A ground-state mean from energy bounds: a multi-spin Ising model in a transverse field on the complete bipartite graph of 2 + 3 sites

Each site has a spin ½ with Pauli matrices X, Y, Z, and a string is a product of these. Enclose ⟨O⟩ in any ground state, for
  (a) H = 2Z₁Z₂Z₃Z₄ + 2Z₁Z₂Z₃Z₅ + 2Z₁Z₂Z₄Z₅ − X₁ − X₂ − 5X₃ − 5X₄ − 5X₅
    O = −Z₁Z₂Z₄Z₅
  (b) H = −Z₁Z₂Z₃Z₄ − Z₁Z₂Z₃Z₅ − Z₁Z₂Z₄Z₅ − 2X₁ − 2X₂ − 2X₃ − 2X₄ − 2X₅
    O = Z₁Z₂Z₃Z₄ + Z₁Z₂Z₃Z₅ + Z₁Z₂Z₄Z₅
  (c) H = −Z₁Z₂Z₃Z₄ − Z₁Z₂Z₃Z₅ − Z₁Z₂Z₄Z₅ − 2X₁ − 2X₂ − 2X₃ − 2X₄ − 2X₅
    O = X₄

Bounds are rounded outwards (lower ones down, upper ones up). Percentages come from the rounded numbers as printed.

(a) For an upper bound, start from the state with X₁ = X₂ = X₃ = X₄ = X₅ = 1. With c = cos θ and s = sin θ, U = exp(iθG/2) has U†PU = cP + i·sPG if P anticommutes with G. Apply U in turn for
  G = Z₁Z₂Y₄Z₅, c₁ = 40/41, s₁ = −9/41
  G = Z₁Z₂Y₃Z₅, c₂ = 40/41, s₂ = −9/41
  G = Z₁Z₂Z₃Y₄, c₃ = 40/41, s₃ = −9/41
Only products of the fixed strings have nonzero means in the starting state, so ⟨Z₁Z₂Z₃Z₄⟩ = c₁s₃ = −360/1681, ⟨Z₁Z₂Z₃Z₅⟩ = s₂ = −9/41, ⟨Z₁Z₂Z₄Z₅⟩ = s₁c₃ = −360/1681, ⟨X₁⟩ = ⟨X₂⟩ = c₁c₂c₃ = 64000/68921, ⟨X₃⟩ = c₂c₃ = 1600/1681, ⟨X₄⟩ = c₁c₃ = 1600/1681, ⟨X₅⟩ = c₁c₂ = 1600/1681. This gives ⟨H⟩ = 2·(−360/1681) + 2·(−9/41) + 2·(−360/1681) − 64000/68921 − 64000/68921 − 5·(1600/1681) − 5·(1600/1681) − 5·(1600/1681) ≤ −17.4300.

If K = H + λO has ⟨K⟩ ≥ L in every state, then in a ground state λ⟨O⟩ is at least L minus the trial energy.

For λ = 2, K = 2Z₁Z₂Z₃Z₄ + 2Z₁Z₂Z₃Z₅ − X₁ − X₂ − 5X₃ − 5X₄ − 5X₅. On any set of mutually anticommuting strings P, Σ⟨P⟩² ≤ 1, because the operator Σ⟨P⟩P has the mean Σ⟨P⟩² and squares to that same number. These inequalities can be added with weights. The weighted sets
  2 × {Z₁Z₂Z₃Z₄, X₁}
  2 × {Z₁Z₂Z₃Z₄, X₂}
  3 × {Z₁Z₂Z₃Z₄, X₃}
  10 × {Z₁Z₂Z₃Z₄, X₄}
  7 × {Z₁Z₂Z₃Z₅, X₃}
  10 × {Z₁Z₂Z₃Z₅, X₅}
add up to 17⟨Z₁Z₂Z₃Z₄⟩² + 17⟨Z₁Z₂Z₃Z₅⟩² + 2⟨X₁⟩² + 2⟨X₂⟩² + 10⟨X₃⟩² + 10⟨X₄⟩² + 10⟨X₅⟩² ≤ 34. By Cauchy–Schwarz, with each squared coupling divided by its coefficient in that sum,
  ⟨K⟩² ≤ 34·(4/17 + 4/17 + 1/2 + 1/2 + 25/10 + 25/10 + 25/10) = 305,
so ⟨O⟩ ≥ (−√305 + 17.43)/2 ≥ −0.018.

For λ = −4, K = 2Z₁Z₂Z₃Z₄ + 2Z₁Z₂Z₃Z₅ + 6Z₁Z₂Z₄Z₅ − X₁ − X₂ − 5X₃ − 5X₄ − 5X₅. The weighted sets
  3 × {Z₁Z₂Z₃Z₄, X₃}
  2 × {Z₁Z₂Z₃Z₅, X₃}
  2 × {Z₁Z₂Z₃Z₅, X₅}
  1 × {Z₁Z₂Z₄Z₅, X₁}
  1 × {Z₁Z₂Z₄Z₅, X₂}
  5 × {Z₁Z₂Z₄Z₅, X₄}
  3 × {Z₁Z₂Z₄Z₅, X₅}
add up to 3⟨Z₁Z₂Z₃Z₄⟩² + 4⟨Z₁Z₂Z₃Z₅⟩² + 10⟨Z₁Z₂Z₄Z₅⟩² + ⟨X₁⟩² + ⟨X₂⟩² + 5⟨X₃⟩² + 5⟨X₄⟩² + 5⟨X₅⟩² ≤ 17. By Cauchy–Schwarz,
  ⟨K⟩² ≤ 17·(4/3 + 4/4 + 36/10 + 1 + 1 + 25/5 + 25/5 + 25/5) = 5848/15,
so ⟨O⟩ ≤ (√(5848/15) − 17.43)/4 ≤ 0.579.

Hence −0.018 ≤ ⟨O⟩ ≤ 0.579, which is 30% of [−1, 1]. Numerically (uncertified) ⟨O⟩ ≈ 0.173.

(b) For an upper bound, take the state with X₁ = X₂ = X₃ = X₄ = X₅ = 1. Only products of the fixed strings have nonzero means, so ⟨Z₁Z₂Z₃Z₄⟩ = ⟨Z₁Z₂Z₃Z₅⟩ = ⟨Z₁Z₂Z₄Z₅⟩ = 0. This gives ⟨H⟩ = −2 − 2 − 2 − 2 − 2 = −10.

For λ = 1, K = −2X₁ − 2X₂ − 2X₃ − 2X₄ − 2X₅. The weighted sets
  1 × {X₁}
  1 × {X₂}
  1 × {X₃}
  1 × {X₄}
  1 × {X₅}
add up to ⟨X₁⟩² + ⟨X₂⟩² + ⟨X₃⟩² + ⟨X₄⟩² + ⟨X₅⟩² ≤ 5. By Cauchy–Schwarz,
  ⟨K⟩² ≤ 5·(4 + 4 + 4 + 4 + 4) = 100,
so ⟨O⟩ ≥ (−√100 + 10) ≥ 0.000.

For λ = −1, K = −2Z₁Z₂Z₃Z₄ − 2Z₁Z₂Z₃Z₅ − 2Z₁Z₂Z₄Z₅ − 2X₁ − 2X₂ − 2X₃ − 2X₄ − 2X₅. The weighted sets
  1 × {Z₁Z₂Z₃Z₄, X₁}
  1 × {Z₁Z₂Z₃Z₄, X₂}
  3 × {Z₁Z₂Z₃Z₄, X₃}
  2 × {Z₁Z₂Z₃Z₅, X₂}
  3 × {Z₁Z₂Z₃Z₅, X₅}
  2 × {Z₁Z₂Z₄Z₅, X₁}
  3 × {Z₁Z₂Z₄Z₅, X₄}
add up to 5⟨Z₁Z₂Z₃Z₄⟩² + 5⟨Z₁Z₂Z₃Z₅⟩² + 5⟨Z₁Z₂Z₄Z₅⟩² + 3⟨X₁⟩² + 3⟨X₂⟩² + 3⟨X₃⟩² + 3⟨X₄⟩² + 3⟨X₅⟩² ≤ 15. By Cauchy–Schwarz,
  ⟨K⟩² ≤ 15·(4/5 + 4/5 + 4/5 + 4/3 + 4/3 + 4/3 + 4/3 + 4/3) = 136,
so ⟨O⟩ ≤ (√136 − 10) ≤ 1.662.

Hence 0.000 ≤ ⟨O⟩ ≤ 1.662, which is 28% of [−3, 3]. Numerically ⟨O⟩ ≈ 0.391.

(c) For an upper bound, take the state with X₁ = X₂ = X₃ = X₄ = X₅ = 1. Then ⟨Z₁Z₂Z₃Z₄⟩ = ⟨Z₁Z₂Z₃Z₅⟩ = ⟨Z₁Z₂Z₄Z₅⟩ = 0. This gives ⟨H⟩ = −2 − 2 − 2 − 2 − 2 = −10.

For λ = 2, K = −Z₁Z₂Z₃Z₄ − Z₁Z₂Z₃Z₅ − Z₁Z₂Z₄Z₅ − 2X₁ − 2X₂ − 2X₃ − 2X₅. The weighted sets
  3 × {Z₁Z₂Z₃Z₄, X₁}
  1 × {Z₁Z₂Z₃Z₄, X₂}
  1 × {Z₁Z₂Z₃Z₅, X₂}
  3 × {Z₁Z₂Z₃Z₅, X₃}
  1 × {Z₁Z₂Z₄Z₅, X₂}
  3 × {Z₁Z₂Z₄Z₅, X₅}
add up to 4⟨Z₁Z₂Z₃Z₄⟩² + 4⟨Z₁Z₂Z₃Z₅⟩² + 4⟨Z₁Z₂Z₄Z₅⟩² + 3⟨X₁⟩² + 3⟨X₂⟩² + 3⟨X₃⟩² + 3⟨X₅⟩² ≤ 12. By Cauchy–Schwarz,
  ⟨K⟩² ≤ 12·(1/4 + 1/4 + 1/4 + 4/3 + 4/3 + 4/3 + 4/3) = 73,
so ⟨O⟩ ≥ (−√73 + 10)/2 ≥ 0.727.

From above we keep the trivial ⟨O⟩ ≤ 1.

Hence 0.727 ≤ ⟨O⟩ ≤ 1.000, which is 14% of [−1, 1]. Numerically ⟨O⟩ ≈ 0.983.